Which solvable potential comes closest to a power-law potential in five dimensions?

In the continuum in five dimensions, H = −∇² + V(r) (ħ = 1, mass ½), with V(r) = r^(1/3). With n radial nodes, bound the levels (n = 0, ℓ = 0), (n = 0, ℓ = 1), (n = 1, ℓ = 1) and (n = 2, ℓ = 0) by pointwise comparison with solvable potentials. Errors, in brackets, are relative to the kinetic energy.

Bounds are rounded outwards (lower ones down, upper ones up). Errors and the gap come from the printed numbers.

Let U be V plus the centrifugal term. If U − W ≥ c everywhere, min–max puts each level above c plus W's level, and U − W ≤ c puts it below. Each c is proved in interval arithmetic, for rounded parameters. Only some of the forms tried are listed. On each side the last is the best, leaving aside any that barely improves on a simpler one. Errors are measured from the middle of the node count's interval.

For n = 0, ℓ = 0, U = r^(1/3) + 2/r², and a validated node count gives 1.90488 < E < 1.90489, with a kinetic energy near 0.272.
- The Coulomb form, W = s(s − 1)/r² − b/r, has the level −b²/(2n + 2s)². With s = 2 and b = 2.05: W = 2/r² − 2.05/r and U − W ≥ 2.0997, tightest at r ≈ 3.9. Adding −(2.05/4)² ≈ −0.2627 gives E ≥ 1.837 (25%).
- The Pöschl–Teller form, W = α²s(s − 1)/sinh²(αr) − α²b(b + 1) sech²(αr), has the level −α²(b − s − 2n)² if b > s + 2n. With α = 0.17, s = 1.78 and b = 5.02: W = 0.04012476/sinh²(0.17r) − 0.87336956 sech²(0.17r) and U − W ≥ 2.20067, tightest at r ≈ 2.4 and 5.8. Adding −(0.17·3.24)² ≈ −0.30338 gives E ≥ 1.8972 (2.8%).
- From below, the search found no gain from moving s away from 2 in the Coulomb form.
- The oscillator form, W = s(s − 1)/r² + b²r², has the level b(4n + 2s + 1). With s = 2 and b = 0.113: W = 2/r² + 0.012769r² and U − W ≤ 1.3931, tightest at r ≈ 4.7. Adding 0.113·5 ≈ 0.5650 gives E ≤ 1.959 (20%).
- The trigonometric Rosen–Morse form, W = s(s − 1)α²/sin²(αr) − bα cot(αr), has the level −b²/(2n + 2s)² + α²(n + s)² inside a wall at π/α. With α = 0.21, s = 2.48 and b = 2.24: W = 0.16186464/sin²(0.21r) − 0.4704 cot(0.21r) and U − W ≤ 1.84563, tightest at r ≈ 2.5 and 5.6. Adding 0.5208² − (2.24/4.96)² ≈ 0.06728 gives E ≤ 1.9130 (3.0%).
- From above, the search found no gain from moving s away from 2 in the oscillator form.
The gap is 5.8%. This is how far the two best curves lie from U:
r | 1.7 | 2.9 | 4.4 | 6.3 | 8.5
probability inside r | 2% | 16% | 50% | 85% | 98%
Pöschl–Teller, below | 0.0219 | 0.0021 | 0.0039 | 0.0010 | 0.0321
trigonometric Rosen–Morse, above | 0.0243 | 0.0019 | 0.0026 | 0.0015 | 0.0490

For n = 0, ℓ = 1, U = r^(1/3) + 6/r², and a validated node count gives 2.11382 < E < 2.11383, with a kinetic energy near 0.302.
- Coulomb, with s = 3 and b = 3.24: W = 6/r² − 3.24/r and U − W ≥ 2.3542, tightest at r ≈ 5.5. Adding −(3.24/6)² ≈ −0.2916 gives E ≥ 2.062 (17%).
- Pöschl–Teller, with α = 0.12, s = 2.67 and b = 7.65: W = 0.06420816/sinh²(0.12r) − 0.952884 sech²(0.12r) and U − W ≥ 2.46701, tightest at r ≈ 3.8 and 7.8. Adding −(0.12·4.98)² ≈ −0.35713 gives E ≥ 2.1098 (1.3%).
- Oscillator, with s = 3 and b = 0.0879: W = 6/r² + 0.00772641r² and U − W ≤ 1.5403, tightest at r ≈ 6.3. Adding 0.0879·7 ≈ 0.6153 gives E ≤ 2.156 (14%).
- Trigonometric Rosen–Morse, with α = 0.14, s = 3.79 and b = 3.92: W = 0.20725236/sin²(0.14r) − 0.5488 cot(0.14r) and U − W ≤ 2.1036, tightest at r ≈ 4.1 and 7.9. Adding 0.5306² − (3.92/7.58)² ≈ 0.01409 gives E ≤ 2.1177 (1.3%).

For n = 1, ℓ = 1, U = r^(1/3) + 6/r², and a validated node count gives 2.36505 < E < 2.36506, with a kinetic energy near 0.338.
- Coulomb, with s = 3 and b = 4.51: W = 6/r² − 4.51/r and U − W ≥ 2.5571, tightest at r ≈ 7.0. Adding −(4.51/8)² ≈ −0.3178 gives E ≥ 2.239 (37%).
- Pöschl–Teller, with α = 0.099, s = 2.62 and b = 10.1: W = 0.0415993644/sinh²(0.099r) − 1.09879011 sech²(0.099r) and U − W ≥ 2.65114, tightest at r ≈ 3.6 and 11. Adding −(0.099·5.48)² ≈ −0.29433 gives E ≥ 2.3568 (2.4%).
- Oscillator, with s = 3 and b = 0.0634: W = 6/r² + 0.00401956r² and U − W ≤ 1.7554, tightest at r ≈ 9.3. Adding 0.0634·11 ≈ 0.6974 gives E ≤ 2.453 (26%).
- Trigonometric Rosen–Morse, with α = 0.12, s = 3.92 and b = 4.54: W = 0.16482816/sin²(0.12r) − 0.5448 cot(0.12r) and U − W ≤ 2.23753, tightest at r ≈ 3.6 and 11. Adding 0.5904² − (4.54/9.84)² ≈ 0.13570 gives E ≤ 2.3733 (2.4%).

For n = 2, ℓ = 0, U = r^(1/3) + 2/r², and a validated node count gives 2.4487 < E < 2.4488, with a kinetic energy near 0.350.
- Coulomb, with s = 2 and b = 4.54: W = 2/r² − 4.54/r and U − W ≥ 2.5614, tightest at r ≈ 7.1. Adding −(4.54/8)² ≈ −0.3221 gives E ≥ 2.239 (60%).
- Pöschl–Teller, with α = 0.1, s = 1.66 and b = 10.7: W = 0.010956/sinh²(0.1r) − 1.2519 sech²(0.1r) and U − W ≥ 2.6802, tightest at r ≈ 2.4 and 12. Adding −(0.1·5.04)² ≈ −0.2540 gives E ≥ 2.426 (6.5%).
- Oscillator, with s = 2 and b = 0.057: W = 2/r² + 0.003249r² and U − W ≤ 1.8317, tightest at r ≈ 11. Adding 0.057·13 ≈ 0.7410 gives E ≤ 2.573 (36%).
- Trigonometric Rosen–Morse, with α = 0.12, s = 3.04 and b = 4.18: W = 0.08930304/sin²(0.12r) − 0.5016 cot(0.12r) and U − W ≤ 2.2795, tightest at r ≈ 2.8 and 13. Adding 0.6048² − (4.18/10.08)² ≈ 0.1938 gives E ≤ 2.474 (7.2%).

By these comparisons, the step from (n = 1, ℓ = 1) up to (n = 2, ℓ = 0) is between 0.052 and 0.118, which proves their order.